Temple's bound with a proved gap for a C₇H₇ radical with one triangle in the Hubbard model

The molecule is C₇H₇, with the SMILES [CH2]C1=C(C=C)C1=C. Its seven carbons, numbered in that order, have one π orbital each, and the seven bonds are 1–2–3–4–5, 6–7, 2–6 and 3–6. The Hamiltonian is H = −t Σ hᵢⱼ + U Σ nᵢ↑nᵢ↓, where hᵢⱼ = Σσ (c†ᵢσ cⱼσ + h.c.) hops along a bond. Here t = 1 and U = 0.75, so energies are in units of t.

With seven π electrons and total spin 1/2, this finite lattice model has 784 multiplets, with energies E₀ ≤ E₁ ≤ …. We bound E₀ from both sides, using only products of the Hamiltonian with vectors.

Bounds are rounded outwards: lower ones (including Temple's ρ) down, and upper ones (the mean energies) up. Differences and percentages come from the printed numbers.

Temple's inequality says that a state with mean energy m and variance σ² gives E₀ ≥ m − σ²/(ρ − m), provided that m < ρ ≤ E₁. It follows from ⟨(H − E₀)(H − ρ)⟩ ≥ 0. A Ritz value for E₁ is an upper bound, so it can't serve as ρ. But the repulsion is positive, so no level Eⱼ falls as U grows, and at U = 0 all are known. The Hückel levels are −2.4383, −1.1386, −0.6180, 0, 0.8202, 1.6180 and 1.7566. Listing their occupations from the lowest up, the free doublets begin:

level | occupations | energy
E₀ | 2221 | −8.3898
E₁ | 2212 | −7.7718
E₂ | 22201 | −7.5696
E₃ | 2122 | −7.2512
E₄–E₅ | 22111 | −6.9516
E₆ | 222001 | −6.7718
E₇ | 2220001 | −6.6332
E₈–E₉ | 21211 | −6.4310

The free E₁ gives ρ = −7.772, but at U = 0.75 the best trial state has m = −7.1908541, which is above it. So start from E₈ ≥ −6.431 and raise U in steps, with the start and the steps planned from the numerical low spectrum up to the final U. Eⱼ ≥ x means that at most j levels lie below x, so finding i of them in a window under x leaves at most j − i below the window, there and at all larger U. Residuals verify each value to 10⁻⁴ (0.01 s in all, without the planning).

U | known | eigenvalues found below that | conclusion
0.1 | E₈ ≥ −6.431 | −6.4633, −6.5950, −6.7645, −6.7748 | E₄ ≥ −6.775
0.25 | E₄ ≥ −6.775 | −6.8100 | E₃ ≥ −6.811
0.45 | E₃ ≥ −6.811 | −6.8207 | E₂ ≥ −6.821
0.55 | E₂ ≥ −6.821 | −6.8771 | E₁ ≥ −6.878

So ρ = −6.878 is valid at U = 0.75, whereas such a chain from E₆ or E₇ is estimated to end near −7.03. The trial states are Lanczos vectors grown from the free ground doublet, which has Σ⟨nᵢ↑nᵢ↓⟩ = 2×0.314 + 2×0.215 + 0.179 + 0.259 + 0.210 = 1.706, and so m ≈ −8.3898 + 0.75×1.706. The tridiagonal matrix begins with −7.11, −2.10, −1.24, 0.14, 1.75 on its diagonal and 0.58, 2.01, 2.65, 3.56 beside it. Lehmann's bound is Temple's for the vector of the same Krylov space that makes it highest. Widths are shares of the 0.0809 that m gains in all.

Lanczos steps | m ≥ E₀ | σ² | ρ − m | Temple | width | Lehmann | width
0 | −7.110 | 0.338 | 0.232 | −8.57 | 1805% | −8.57 | 1805%
1 | −7.177 | 0.0525 | 0.299 | −7.36 | 226% | −7.33 | 189%
2 | −7.187 | 0.0138 | 0.309 | −7.232 | 56% | −7.222 | 43%
3 | −7.1897 | 0.00487 | 0.3117 | −7.206 | 20% | −7.201 | 14%
4 | −7.1904 | 0.00125 | 0.3124 | −7.1945 | 5.1% | −7.1933 | 3.6%
6 | −7.19073 | 0.000302 | 0.31273 | −7.19170 | 1.2% | −7.19124 | 0.63%
8 | −7.19083 | 0.000088 | 0.31283 | −7.19112 | 0.36% | −7.19097 | 0.17%
10 | −7.1908541 | 0.0000075 | 0.3128541 | −7.190879 | 0.031% | −7.190871 | 0.021%

Taking E₀ ≈ −7.1908541, after one step the upper bound is off by 0.014 and Temple's by 0.17. The inequality allows the admixed states to sit at ρ, 0.313 above E₀, while their typical excitation energy σ²/(m − E₀) is 0.0525/0.014 ≈ 3.8. The numerical E₁ ≈ −6.575 in place of ρ would narrow Temple's last bracket by a factor of 1.97. Temple's last bound is −7.190879, and Lehmann's best gives −7.190871 ≤ E₀ ≤ −7.1908541. This doublet is nondegenerate, with the next at least 0.3128541 higher.